A moment hierarchy for spins 1/2 on an elongated triangular gyrobicupola

All 18 sites have spin s = 1/2. H = Σ J Sᵢ·Sⱼ over 36 bonds:
J = 1 on the path 1–2–…–6, the path 7–8–…–12, 1–6, 1–7, 1–13, 2–8, 2–13, 3–9, 3–14, 4–10, 4–14, 5–11, 5–15, 6–12, 6–15, 7–12, 7–18, 8–16, 9–16, 10–17, 11–17, 12–18, 13–14, 13–15, 14–15, 16–17, 16–18, 17–18
It has 262,144 states and 12 site symmetries. Enclose its ground-state energy E₀.

Bounds are rounded outwards (lower ones down, upper ones up). Gaps and percentages come from the printed bounds.

Luttinger–Tisza. As a matrix, J + diag(μ) ⪰ 0 for μ = 3 on {1…12} and 1.8 on {13…18}. Then H + ½Σ μSᵢ² is a sum of squares, and E₀ ≥ −½Σ μ s(s+1) = −½(12×3×0.75 + 6×1.8×0.75) ≥ −17.5500. With s² instead, unentangled states have ⟨H⟩ ≥ −5.8500.

Or split H into solvable pieces and their symmetry images, and add up the minima. S(A) sums the spins on the sites A:
  0.5 S₁·S(6,7) ≥ −0.5×(1/2)×(1 + 1) = −0.5 [12 images]
  0.5 S(1,2,13)² ≥ 0.5×(1/2)×(3/2) = 0.375; likewise S(3,4,14)², S(5,6,15)², S(7,12,18)², S(8,9,16)² and S(10,11,17)²
  0.5 S(13,14,15)² ≥ 0.5×(1/2)×(3/2) = 0.375; likewise S(16,17,18)²
Pairs in several pieces get their full J: 2×0.5 = 1 on 1–6, 1–7 (and pairs equivalent by symmetry). Subtract the squares' s(s+1) terms, 12×0.75 = 9. So E₀ ≥ −12×0.5 + 6×0.375 + 2×0.375 − 9 = −12. Luttinger–Tisza's optimum would make 0.5 S(13,14,15)² ≈ 0.00, below its minimum.

Singlets on 1–13, 2–8, 3–14, 4–10, 5–15, 6–12, 7–18, 9–16, 11–17 give E₀ ≤ −9×0.75 = −6.75.

Matrix-product states of spin 0 keeping 10, 30, 100 and 121 multiplets (3 s) certify E₀ ≤ −9.1155, −9.2724, −9.2849 and −9.2849. From below, minimize ⟨H⟩ over moments that obey ⟨O†O⟩ ≥ 0 for O in a growing span of operators, and two commutator conditions that any ground state meets. Quadratics are Sᵢ·Sⱼ, Sᵢ×Sⱼ and the symmetric traceless tensors SᵢᵃSⱼᵇ. Gaps are relative to the best trial energy, −9.2849:
  the identity and the 18 spins, which is Luttinger–Tisza with the best μ (18 moments, <0.1 s): E₀ ≥ −17.5500, gap 89%
  + quadratics on the 36 bonds (180 moments, 0.1 s): E₀ ≥ −10.5849, gap 14%
  + quadratics on 96 pairs within distance 2 (725 moments, 0.9 s): E₀ ≥ −10.1946, gap 9.8%
  + quadratics on all 153 pairs (842 moments, 3 s): E₀ ≥ −10.0116, gap 7.8%
  + ⟨[H, Sᵢ·Sⱼ×Sₖ]⟩ = 0 (842 moments, 2 s): E₀ ≥ −9.9742, gap 7.4%
  + ⟨[O†, [H, O]]⟩ ≥ 0 (842 moments, 11 s): E₀ ≥ −9.9216, gap 6.9%
  + Sᵢ(Sⱼ·Sₖ) and Sᵢ·Sⱼ×Sₖ on connected sites (3998 moments, 50 s): E₀ ≥ −9.5418, gap 2.8%
So −0.53010 ≤ E₀/18 ≤ −0.51582. Entanglement gains at least −5.85 + 9.2849 = 3.4349, and the enclosure's width, 0.2569, is 7.5% of that.

The quadratics gain 7.5384 in reaching −10.0116. That bound falls to −10.2537 (3% of the gain lost) without Sᵢ·Sⱼ, falls to −10.1742 (2% of the gain lost) without Sᵢ×Sⱼ and falls to −10.0401 (under 1% of the gain lost) without the tensors.

Uncertified mean ⟨Sᵢ·Sⱼ⟩ in the last relaxation (trial state in brackets), for 72 of the 153 pairs:
  distance 1: −0.208 (−0.263) on 6 pairs like 1–2, −0.363 (−0.318) on 6 pairs like 1–6, −0.396 (−0.437) on 6 pairs like 1–7, −0.195 (−0.150) on 12 pairs like 1–13, −0.233 (−0.231) on 6 pairs like 13–14
  distance 2: 0.086 (0.121) on 12 pairs like 1–3, 0.163 (0.171) on 12 pairs like 1–8
  distance 3: −0.077 (−0.121) on 6 pairs like 1–4
  distance 4: 0.065 (0.115) on 6 pairs like 1–10
The pieces' gap of 29% arises as the trial state's unrounded correlations give 0.5 S₁·S(6,7) ≈ −0.38 against −0.5, 0.5 S(1,2,13)² ≈ 0.56 against 0.375 and 0.5 S(13,14,15)² ≈ 0.43 against 0.375.

With ⟨H⟩ at most the trial energy, quadratics and commutators certify that in any ground state ⟨Sᵢ·Sⱼ⟩, averaged over the 12 pairs like 1–13, is in [−0.367, −0.075], out of [−0.75, 0.25]. Likewise S(S+1) ≤ 4.9, so the total spin is at most 1.